Two-electron density-matrix bounds for borylphosphaethyne (H₂BCP), (10e, 10o)

The model geometry is planar C2v, with these bond lengths in Å: C–P 1.56; B–C 1.51; each B–H 1.20. Angles: P–C–B 180°, H1–B–C 120°. H is the Coulomb Hamiltonian of 10 electrons in the 10 natural orbitals of a ¹A₁ CASSCF/cc-pVDZ solution, with 9 inner orbitals (6 a₁, 1 b₁, 2 b₂) kept full. This finite model is defined by its integrals in double precision, and its lower bounds say nothing about the continuum.

Orbitals (C2v labels; main atomic weights; outer means beyond the valence shells):
1 (a₁): mainly s; P 3s 75%, C 2s 12%
2 (a₁): σ(B–C); C 2s 29%, B 2p 28%, C 2p 25%
3 (a₁): σ(C–P); P 3p 49%, C 2p 33%
4 (b₂): in-plane π(C–P); P 3p 54%, C 2p 45%
5 (b₁): π(C–P); C 2p 51%, P 3p 42%
6 (b₁): π*(C–P); P 3p 56%, C 2p 40%
7 (b₂): in-plane π*(C–P); C 2p 52%, P 3p 45%
8 (a₁): σ*(C–P); P 3p 42%, C 2s 31%
9 (a₁): σ*(B–C); B 2p 28%, C 2p 24%, B 2s 23%
10 (b₁): partly outer

The determinant Φ with occupations |2222200000⟩ lies at −404.3929 hartree. E is H's lowest singlet eigenvalue, in millihartree (mEh) from there, and −E will be called the correlation energy. How closely does each positivity condition bound E, and what does it forbid?

Energy bounds are rounded outwards (lower ones down, upper ones up). The gaps and percentages that follow come from the printed numbers, and are rounded down where marked ≥.

⟨H⟩ is linear in the one- and two-electron density matrices (the moments), so its minimum under conditions that every state obeys is a lower bound, here certified in interval arithmetic. The minimizing moments are called the optimum. With annihilators a, occupations n = a†a and their total N, ⟨B†B⟩ ≥ 0 for any linear combination B of monomials aa (D), a†a† (Q) or a†a (G). For aaa (T1) or a†aa (T2), the three-electron terms cancel in ⟨B†B + BB†⟩ ≥ 0. The moments are spin-invariant, and obey the sum rules ⟨X(N − 10)⟩ = ⟨XS_z⟩ = 0 for X = 1 or a†a. So the 10 electrons form 15 singlet and 30 triplet pairs, as do the 10 holes. The 821 distinct moments fill blocks of these sizes.
operators | A₁ | A₂ | B₁ | B₂
D, Q, spin 0 | 24 | 6 | 15 | 10
D, Q, spin 1 | 14 | 6 | 15 | 10
G, spin 0 | 38 | 12 | 30 | 20
G, spin 1 | 38 | 12 | 30 | 20
T1, spin 1/2 | 105 | 60 | 95 | 70
T1, spin 3/2 | 30 | 30 | 34 | 26
T2, spin 1/2 | 320 | 180 | 288 | 212
T2, spin 3/2 | 135 | 90 | 129 | 96

H couples Φ by V = 178 mEh to a function with occupations |2221111000⟩ that lies Δ = 765 above it, so those two alone reach about Δ/2 − √(V² + Δ²/4) = −39. Full CI (5,072 ¹A₁ functions) gives a state Ψ with the leading weights |2222200000⟩ 0.894, |2221111000⟩ 0.022, |2222020000⟩ 0.020, |2220202000⟩ 0.019, |2211201100⟩ 0.0068, |2212110100⟩ 0.0059 and occupations 1.992, 1.979, 1.969, 1.922, 1.915, 0.086, 0.083, 0.028, 0.015, 0.011. Ψ proves E ≤ −138.655 and is numerically exact, so a lower bound's gap to that is its own slack. Among cheaper upper bounds, CISD (112 functions) gives −125.6, CISDT (554 functions) gives −127.5 and CISDTQ (1,749 functions) gives −138.13.

In the ladder, Pauli caps each spin orbital at one electron. An eigenvalue is the least value of a condition's mean square over B with coefficients of norm 1, and the last column has those below −10⁻⁵ of the next two conditions, at each optimum.
conditions | E ≥ | gap | gap over −E | seconds | eigenvalues
D | −6714 | 6575.345 | 4742% | 0.3 | Q −3.8, G −19
D+Pauli | −4568 | 4429.345 | 3195% | 0.3 | Q −1.0, G −6.2
DQ | −1419 | 1280.345 | 923% | 0.3 | G −3.8, T1 −0.50
DG | −190.8 | 52.145 | 38% | 0.6 | Q −0.076, T1 −0.077
DQG | −172.3 | 33.645 | 24% | 0.6 | T1 −0.011, T2 −0.020
DQG+T1 | −153.89 | 15.235 | 11% | 1.0 | T2 −0.0057
DQG+T2 | −140.109 | 1.454 | 1.0% | 8.2 | –
DQG+T1+T2 | −140.109 | 1.454 | 1.0% | 8.9 | –

D alone lets orbital 1 [mainly s] hold 4.79 electrons, and Pauli closes 33% of the D gap.

The D+Pauli optimum violates Q, for example on orbital 2 [σ(B–C)]. For B = a†₂↑a†₂↓, B†B = (1−n₂↑)(1−n₂↓) = 1 − n₂↑ − n₂↓ + n₂↑n₂↓ has the mean 0.005 in Ψ, but −0.951 in that optimum. In all, Q closes 71% of the D+Pauli gap. Imposing this inequality alone gives E ≥ −4516, or 1.7% of the gain from Q.

The DQ optimum violates G, for example on orbitals 4 [in-plane π(C–P)] and 7 [in-plane π*(C–P)]. For B = a†₄↑a₇↑, B†B = (1−n₄↑)n₇↑ = n₇↑ − n₄↑n₇↑ has the mean 0.036 in Ψ, but −1.500 in that optimum. In all, G closes 97% of the DQ gap. Imposing this inequality alone gives E ≥ −1374, or 3.6% of the gain from G. All of G on these 2 orbitals gives E ≥ −1339, or 6.4% of that gain.

The DG optimum violates Q, for example on orbitals 4 [in-plane π(C–P)], 5 [π(C–P)] and 7 [in-plane π*(C–P)]. Take B₁ = a†₇↑a†₇↓, B₂ = a†₄↑a†₄↓ and B₃ = a†₅↑a†₅↓.
rounded mean of | Ψ | DG
B₁†B₁ = (1−n₇↑)(1−n₇↓) = 1 − n₇↑ − n₇↓ + n₇↑n₇↓ | 0.942 | 0.932
B₂†B₂ = (1−n₄↑)(1−n₄↓) = 1 − n₄↑ − n₄↓ + n₄↑n₄↓ | 0.022 | 0.023
B₃†B₃ = (1−n₅↑)(1−n₅↓) = 1 − n₅↑ − n₅↓ + n₅↑n₅↓ | 0.025 | 0.017
B₁†B₂ = a₇↓a₇↑a†₄↑a†₄↓ = a†₄↑a†₄↓a₇↓a₇↑ | −0.140 | −0.163
B₁†B₃ = a₇↓a₇↑a†₅↑a†₅↓ = a†₅↑a†₅↓a₇↓a₇↑ | −0.012 | −0.022
B₂†B₃ = a₄↓a₄↑a†₅↑a†₅↓ = a†₅↑a†₅↓a₄↓a₄↑ | 0.004 | −0.022
For B = B₁ + 4B₂ + 3B₃, the last column gives ⟨B†B⟩ = 0.932 + 16×0.023 + 9×0.017 − 8×0.163 − 6×0.022 − 24×0.022 = −0.511, against 0.423 in Ψ. In all, Q closes 35% of the DG gap. Imposing this 3×3 block alone gives E ≥ −190.4, or 2.2% of the gain from Q. All of Q on these 3 orbitals gives E ≥ −190.4, or 2.2% of that gain.

The DQG optimum violates T1, for example on orbitals 4 [in-plane π(C–P)], 5 [π(C–P)], 6 [π*(C–P)], 7 [in-plane π*(C–P)] and 10 [partly outer]. Take B₁ = a₁₀↑a₇↑a₆↑ and B₂ = a₁₀↑a₅↑a₄↑ (braces are anticommutators).
rounded mean of | Ψ | DQG
{B₁†, B₁} = n₆↑n₇↑n₁₀↑ + (1−n₆↑)(1−n₇↑)(1−n₁₀↑) = 1 − n₆↑ − n₇↑ − n₁₀↑ + n₆↑n₇↑ + n₆↑n₁₀↑ + n₇↑n₁₀↑ | 0.916 | 0.909
{B₂†, B₂} = n₄↑n₅↑n₁₀↑ + (1−n₄↑)(1−n₅↑)(1−n₁₀↑) | 0.007 | −0.001
{B₁†, B₂} = [n₁₀↑ + (1−n₁₀↑)]a†₆↑a†₇↑a₅↑a₄↑ = a†₆↑a†₇↑a₅↑a₄↑ | 0.048 | 0.056
The last column's −0.001 for B₂ is already impossible, and the cross term makes it worse. For B = B₁ − 10B₂, ⟨B†B + BB†⟩ = 0.909 − 100×0.001 − 20×0.056 = −0.311, against 0.656 in Ψ. In all, T1 closes 55% of the DQG gap. Imposing this 2×2 block alone gives E ≥ −172.1, or 1.1% of the gain from T1. All of T1 on these 5 orbitals gives E ≥ −171.8, or 2.7% of that gain.

The DQG optimum violates T2, for example on orbitals 5 [π(C–P)], 7 [in-plane π*(C–P)] and 10 [partly outer]. Take B₁ = a†₇↓a₁₀↑a₅↓ and B₂ = a†₇↑a₁₀↑a₅↑.
rounded mean of | Ψ | DQG
{B₁†, B₁} = n₅↓(1−n₇↓)n₁₀↑ + (1−n₅↓)n₇↓(1−n₁₀↑) = n₇↓ − n₅↓n₇↓ + n₅↓n₁₀↑ − n₇↓n₁₀↑ | 0.011 | 0.003
{B₂†, B₂} = n₅↑(1−n₇↑)n₁₀↑ + (1−n₅↑)n₇↑(1−n₁₀↑) | 0.009 | −0.001
{B₁†, B₂} = −[n₁₀↑ + (1−n₁₀↑)]a†₅↓a†₇↑a₇↓a₅↑ = −a†₅↓a†₇↑a₇↓a₅↑ | −0.004 | −0.007
The last column's −0.001 for B₂ is already impossible, and the cross term makes it worse. For B = B₁ + B₂, ⟨B†B + BB†⟩ = 0.003 − 0.001 − 2×0.007 = −0.012, against 0.012 in Ψ. In all, T2 closes 96% of the DQG gap. Imposing this 2×2 block alone gives E ≥ −172.1, or 0.6% of the gain from T2. All of T2 on these 3 orbitals gives E ≥ −172.0, or 0.9% of that gain.

The DQG+T1 optimum violates T2, for example on orbitals 4 [in-plane π(C–P)], 5 [π(C–P)], 7 [in-plane π*(C–P)] and 10 [partly outer]. Take B₁ = a†₅↓a₅↑a₄↑, B₂ = a†₇↓a₇↑a₄↑ and B₃ = a†₁₀↓a₁₀↑a₄↑.
rounded mean of | Ψ | DQG+T1
{B₁†, B₁} = n₄↑n₅↑(1−n₅↓) + (1−n₄↑)(1−n₅↑)n₅↓ = n₅↓ + n₄↑n₅↑ − n₄↑n₅↓ − n₅↑n₅↓ | 0.0110 | 0.0083
{B₂†, B₂} = n₄↑n₇↑(1−n₇↓) + (1−n₄↑)(1−n₇↑)n₇↓ | 0.0052 | 0.0044
{B₃†, B₃} = n₄↑n₁₀↑(1−n₁₀↓) + (1−n₄↑)(1−n₁₀↑)n₁₀↓ | 0.0032 | 0.0031
{B₁†, B₂} = [n₄↑ + (1−n₄↑)]a†₅↑a†₇↓a₇↑a₅↓ = a†₅↑a†₇↓a₇↑a₅↓ | 0.0037 | 0.0064
{B₁†, B₃} = [n₄↑ + (1−n₄↑)]a†₅↑a†₁₀↓a₁₀↑a₅↓ = a†₅↑a†₁₀↓a₁₀↑a₅↓ | −0.0019 | −0.0025
{B₂†, B₃} = [n₄↑ + (1−n₄↑)]a†₇↑a†₁₀↓a₁₀↑a₇↓ = a†₇↑a†₁₀↓a₁₀↑a₇↓ | 0.0000 | 0.0006
For B = B₁ − B₂ + B₃, the last column gives ⟨B†B + BB†⟩ = 0.0083 + 0.0044 + 0.0031 − 2×0.0064 − 2×0.0025 − 2×0.0006 = −0.0032, against 0.0082 in Ψ. In all, T2 closes 90% of the DQG+T1 gap. Imposing this 3×3 block alone gives E ≥ −153.85, or 0.3% of the gain from T2. All of T2 on these 4 orbitals gives E ≥ −153.84, or 0.4% of that gain.

The optima's moments, here and above, are uncertified. In this selection, n with no arrow counts both spins, and S is an orbital's spin.
rounded mean of | Ψ | DQG+T1+T2 | DQG+T1 | DQG | DQ
n₁ | 1.992 | 1.992 | 1.988 | 1.979 | 1.000
n₂ | 1.979 | 1.979 | 1.972 | 1.968 | 1.000
n₃ | 1.969 | 1.968 | 1.963 | 1.961 | 1.000
n₄ | 1.922 | 1.919 | 1.910 | 1.905 | 1.000
n₅ | 1.915 | 1.912 | 1.905 | 1.900 | 1.000
n₆ | 0.086 | 0.089 | 0.102 | 0.106 | 1.000
n₇ | 0.083 | 0.086 | 0.096 | 0.097 | 1.000
n₈ | 0.028 | 0.029 | 0.033 | 0.036 | 1.000
n₉ | 0.015 | 0.015 | 0.017 | 0.023 | 1.000
n₁₀ | 0.011 | 0.012 | 0.015 | 0.024 | 1.000
a†₆↑a†₆↓a₅↓a₅↑ | −0.143 | −0.145 | −0.150 | −0.147 | −1.181
a†₇↑a†₇↓a₄↓a₄↑ | −0.140 | −0.142 | −0.145 | −0.138 | −1.141
a†₈↑a†₈↓a₃↓a₃↑ | −0.050 | −0.051 | −0.061 | −0.067 | 0.136
S₄·S₇ | −0.017 | −0.017 | −0.020 | −0.020 | 1.464
S₅·S₆ | −0.016 | −0.016 | −0.017 | −0.017 | 0.722

So −140.109 ≤ E ≤ −138.655. CISD provably holds at least 125.6/172.3 ≥ 72.8% of the correlation energy by DQG, and 125.6/140.109 ≥ 89.6% by DQG+T1+T2.